Anticommutation bounds for Ising bonds with mixed axes on a trivalent cage of 2 triangles, 2 quadrilaterals, 4 pentagons and 2 heptagons

With Pauli matrices X, Y, Z on 16 sites, H is the sum of
3XᵢXⱼ on i–j = 1–3, 2–3, 2–14, 3–4, 4–5, 4–16, 5–6, 5–9, 6–7, 6–13, 7–11, 8–9, 9–10, 10–11, 11–12, 12–13, 12–16, 13–14, 14–15, 15–16
ZᵢZⱼ on i–j = 1–2, 1–15, 7–8, 8–10
Bound its lowest eigenvalue E₀.

Bounds, including those on the stars' eigenvalues, are rounded outwards (lower ones down, upper ones up). Percentages come from the printed bounds.

The 24 terms alone give E₀ ≥ −20×3 − 4×1 = −64. If strings P anticommute in pairs, (Σ cP)² = Σ c². Split H into such groups, and add up their minima:
  3X₂X₃ + Z₁Z₂ ≥ −√10
  3X₆X₇ + Z₇Z₈ ≥ −√10
  3X₉X₁₀ + Z₈Z₁₀ ≥ −√10
  3X₁₄X₁₅ + Z₁Z₁₅ ≥ −√10
  the 16 terms left, one by one, ≥ −48
So E₀ ≥ −16×3 − 4×√10 ≥ −60.650.

Halving some terms between two groups does better:
  3X₂X₃ + 0.5Z₁Z₂ ≥ −√9.25
  3X₂X₁₄ + 0.5Z₁Z₂ ≥ −√9.25
  3X₆X₇ + 0.5Z₇Z₈ ≥ −√9.25
  3X₇X₁₁ + 0.5Z₇Z₈ ≥ −√9.25
  3X₉X₁₀ + 0.5Z₈Z₁₀ ≥ −√9.25
  3X₁₀X₁₁ + 0.5Z₈Z₁₀ ≥ −√9.25
  3X₁₄X₁₅ + 0.5Z₁Z₁₅ ≥ −√9.25
  3X₁₅X₁₆ + 0.5Z₁Z₁₅ ≥ −√9.25
  the 12 terms left, one by one, ≥ −36
So E₀ ≥ −12×3 − 8×√9.25 ≥ −60.332.

Or split H into stars, each with half of each of one site's bonds. Their lowest eigenvalues are at least −1.803 for {1,8}, −3.042 for {2,7,10,15} and −4.5 for {3,4,5,6,9,11,12,13,14,16}, so E₀ ≥ −60.774.

From above, take a stabilizer state with X₁X₃ = X₂X₃ = X₂X₁₄ = X₃X₄ = X₄X₁₆ = X₅X₆ = X₅X₉ = X₆X₇ = X₆X₁₃ = X₇X₁₁ = X₈X₉ = X₉X₁₀ = X₁₁X₁₂ = X₁₂X₁₆ = X₁₄X₁₅ = −1. Then X₁₀X₁₁ = X₅X₆·X₅X₉·X₆X₇·X₇X₁₁·X₉X₁₀ = −1, X₁₃X₁₄ = X₂X₃·X₂X₁₄·X₃X₄·X₄X₁₆·X₆X₇·X₆X₁₃·X₇X₁₁·X₁₁X₁₂·X₁₂X₁₆ = −1, X₁₅X₁₆ = X₂X₃·X₂X₁₄·X₃X₄·X₄X₁₆·X₁₄X₁₅ = −1, X₄X₅ = X₄X₁₆·X₅X₆·X₆X₇·X₇X₁₁·X₁₁X₁₂·X₁₂X₁₆ = +1 (frustrated) and X₁₂X₁₃ = X₆X₇·X₆X₁₃·X₇X₁₁·X₁₁X₁₂ = +1 (frustrated). The other 4 terms average 0, as each anticommutes with one of these (Z₁Z₂ with X₁X₃, Z₁Z₁₅ with X₁X₃, Z₇Z₈ with X₆X₇, Z₈Z₁₀ with X₈X₉). So E₀ ≤ −18×3 + 2×3 = −48.

A Lanczos vector on 65,536 states certifies E₀ ≤ −48.22187. Relative to that upper bound, the groups are 25% off, the stars 26% and the stabilizer state 0.46%. A moment bound minimizes ⟨H⟩ requiring only ⟨O†O⟩ ≥ 0, for O in the span of 1 and:
  the 48 single Paulis (70 moments after symmetry): E₀ ≥ −55.905, 16% off
  the 24 terms, knowing only which anticommute (Lovász): E₀ ≥ −60.266, 25% off
  the terms, with their true products (151 moments): E₀ ≥ −60.266, 25% off
  + all strings on a site or bond (307 moments, 0.1 s): E₀ ≥ −52.132, 8.1% off
  + products of touching terms (858 moments, 0.5 s): E₀ ≥ −48.2219, <0.001% off

Uncertified means of each type of term:
term | Lovász | last relaxation | a ground state
XX | −0.996 | −0.796 | −0.796
ZZ | −0.132 | −0.111 | −0.111